Casimir inequalities for a spin-(½, ½, ½, 3/2) Heisenberg strip with four sites, one triangle and one pendant spin per cell

Each cell n ∈ ℤ has spins aₙ, bₙ, cₙ and dₙ of lengths ½, ½, ½ and 3/2 (ħ = 1), and

H = Σₙ [aₙ·bₙ + aₙ·cₙ + aₙ·aₙ₊₁ + bₙ·cₙ + cₙ·dₙ].

Bound the ground-state energy per cell, e, in exact rationals by adding angular momenta.

Bounds and percentage ranges are rounded outwards (lower ends down, upper ends up). The gap and percentages come from the printed bounds.

Averaged over n, let x = ⟨aₙ·bₙ⟩, y = ⟨aₙ·cₙ⟩, z = ⟨aₙ·aₙ₊₁⟩, u = ⟨bₙ·cₙ⟩ and v = ⟨cₙ·dₙ⟩, so that e = x + y + z + u + v. A block here is two groups of spins, with one coupling inside each and one between them. The pairs in a group of total length A add up to [A(A + 1) − Σs(s + 1)]/2, and groups of lengths A ≥ B have a scalar product in [−B(A + 1), AB]. A block's lowest level is a linear inequality on the means, and a linear program combines these.

Single bonds give x ≥ −3/4, y ≥ −3/4, z ≥ −3/4, u ≥ −3/4 and v ≥ −5/4, so e ≥ −3/4 − 3/4 − 3/4 − 3/4 − 5/4 = −17/4 = −4.25.

Blocks of three spins:
- (a₁ + b₁ + c₁)² ≥ 3/4 (spin ½ or more) puts its three pairs' sum at or above (3/4 − 3×3/4)/2, so x + y + u ≥ −3/4 (the last optimum had −9/4).
- a₂·(a₁ + a₃) ≥ −½×(1 + 1), so z ≥ −1/2 (was −3/4).
Then e = (x + y + u) + z + v ≥ −3/4 − 1/2 − 5/4 = −5/2 = −2.5. An optimal point is x = −1/2, y = −1/4, z = −1/2, u = 0, v = −5/4. Such blocks of four, five or six gain nothing in x, y, z, u and v alone.

Bring in the uncoupled p = ⟨bₙ·dₙ⟩ and q = ⟨aₙ·dₙ⟩, which must cancel in the end:
- With a₁ + b₁ + d₁ of length ½, 3/2 or 5/2, 5 c₁·(a₁ + b₁ + d₁) + a₁·b₁ + a₁·d₁ + b₁·d₁ is at least −15/4 − 9/4 = −6, −25/4 − 3/4 = −7 or −35/4 + 7/4 = −7, so x + 5y + 5u + 5v + p + q ≥ −7.
- a₂·(a₁ + b₂ + a₃) ≥ −½×(3/2 + 1), so x + 2z ≥ −5/4 (was −3/2).
- With a₁ + b₁ of length 0 or 1, −2 d₁·(a₁ + b₁) + 3 a₁·b₁ is at least 0 − 9/4 = −9/4 or −3 + 3/4 = −9/4, so 3x − 2p − 2q ≥ −9/4.
Then e = (1/5)(x + 5y + 5u + 5v + p + q) + (1/2)(x + 2z) + (1/10)(3x − 2p − 2q) ≥ −7/5 − 5/8 − 9/40 = −9/4 = −2.25. An optimal point is x = −3/4, y = 1/4, z = −1/4, u = −1/4, v = −5/4, p = 3/4, q = −3/4.

All two-group blocks of up to six among nine consecutive spins (ordered a₁, b₁, c₁, d₁, a₂, …), with 26 unknowns, stay at −9/4. The uncoupled p and q were picked with hindsight, by trying subsets of the means in this program's certificate.

From above, take products of blocks in which two groups at full length are coupled to their least total spin. The projection theorem gives the moments, and a bond between blocks has their product. Periods of 1 and 2 cells were searched.
- Single spins, repeated every two cells: point a₁, c₁, b₂, c₂ up and b₁, d₁, a₂, d₂ down. Then x = −1/4, y = (1/4 − 1/4)/2 = 0, z = −1/4, u = (−1/4 + 1/4)/2 = 0 and v = −3/4, so e ≤ −5/4 = −1.25.
- Pairs, repeated every cell: couple a₁ with b₁ to a singlet, so that ⟨a₁·b₁⟩ = −3/4; couple d₁ with c₁ to total spin 1, pointing up, so that ⟨c₁·d₁⟩ = −5/4, ⟨dᶻ₁⟩ = 5/4 and ⟨cᶻ₁⟩ = −1/4. Then x = −3/4, y = 0, z = 0, u = 0 and v = −5/4, so e ≤ −2.
- Up to five spins: nothing lower was found.

Numerically, locally translation-invariant density matrices on 9 spins certify e ≥ −2.187 (0.9 s for the best cluster tried), and a matrix-product state of bond dimension 32 certifies e ≤ −2.148 (2 s). The gap between the rational bounds −9/4 and −2 is 0.250, about 12% of |e| ≈ 2.148. By the numerical bounds, the rational lower bound's own error is 25 to 41% of that gap.

The matrix-product state has x = −0.512, y = 0.017, z = −0.296, u = −0.137, v = −1.221, p = 0.346 and q = −0.102 (uncertified). Its excess over −9/4, which includes its own error, is the sum of each inequality's slack times its multiplier:

inequality | slack | multiplier | product
x + 5y + 5u + 5v + p + q ≥ −7 | 0.027 | 1/5 | 0.005
x + 2z ≥ −5/4 | 0.146 | 1/2 | 0.073
3x − 2p − 2q ≥ −9/4 | 0.226 | 1/10 | 0.023

These products, from the rounded means, add up to 0.101.